The quadrupole polarizability of a state bound exactly at threshold, in two dimensions

One particle moves in the 2D continuum with H = −½∇² + V and V = (128r² − 16)/(1 + r²)². The positive function ψ = (1 + r²)⁻⁸ solves Hψ = Eψ with E = 0, and so is the ground state. For W = r² cos 2φ, bound α = 2⟨Wψ|(H − E)⁻¹|Wψ⟩/⟨ψ|ψ⟩ from both sides, using only averages in ψ. Bounds are rounded outwards. Widths are taken from the printed bounds; other table entries, intermediate steps and diagnostics use unrounded values.

As an exception, percentages come from the printed numbers.

The density ψ² has ⟨r²⟩ = 1/14, ⟨r⁴⟩ = 1/91 and ⟨r⁶⟩ = 1/364. With u = rψ′/ψ, ⟨u²r²⟩ = 48/119, ⟨u²r⁴⟩ = 192/1547 and ⟨u²r⁶⟩ = 80/1547, and by parts ⟨2urᵏ⟩ = −(k + 2)⟨rᵏ⟩. The angular factor Y = cos 2φ has mean square 1/2, and −r²∇²Y = 4Y.

For a trial response Fψ, the energy above E is ½⟨|∇F|²⟩, so Hylleraas's principle reads α ≥ ⟨4FW − |∇F|²⟩. With F = f(r)Y this is (1/2)⟨4fr² − f′² − 4f²/r²⟩. The best multiple of r² gives Kirkwood's α ≥ (1/2)×(2/91)²/(4/7) = 1/2366 ≈ 0.0004226. Adding r⁴ gives the matrix [4/7, 12/91; 12/91, 5/91] and source v = (2/91, 1/182), so f = r²/29 + r⁴/58 and α ≥ (1/2)×(9/10556) = 9/21112 ≈ 0.00042629.

From above, take any flow J that carries the induced charge, −∇·(ψ²J) = 2ψ²W. Then ⟨4FW − |∇F|²⟩ = ⟨|J|² − |J − ∇F|²⟩, so α ≤ ⟨|J|²⟩ (Thomson's principle), with no need for a gap. For J = aY r̂ + br∇Y, any a(r) fixes 4b = 2r³ + ra′ + (1 + 2u)a, and α ≤ (1/2)⟨a² + 4b²⟩. A purely angular flow gives α ≤ (1/2)⟨r⁶⟩ = 1/728 ≈ 0.001374. For a = cr, the bound is (1/8)[1/91 − 2×(8/91)c + Bc²], with B = 4×(48/119) − 8×(1/14) = 124/119. At c = 34/403 it is α ≤ 131/293384 ≈ 0.0004466. Two terms have B = [124/119, 360/1547; 360/1547, 19/221] and the source 4v, so a = 2r/29 + 2r³/29 and α ≤ 9/21112 ≈ 0.00042630.

With n terms on each side (powers 2, 4, 6, 8, … in f, and one lower in a):
n | ms | α ≥ | α ≤ | width/α
1 | 0.6 | 0.000422 | 0.000447 | 5.9%
2 | 2 | 9/21112 | 9/21112 | 0

The bounds meet, so J = ∇F and α is exact. Kirkwood's value, 1/2366, is 0.85% too low. The continuum starts at E itself, so no bound that divides by a gap applies.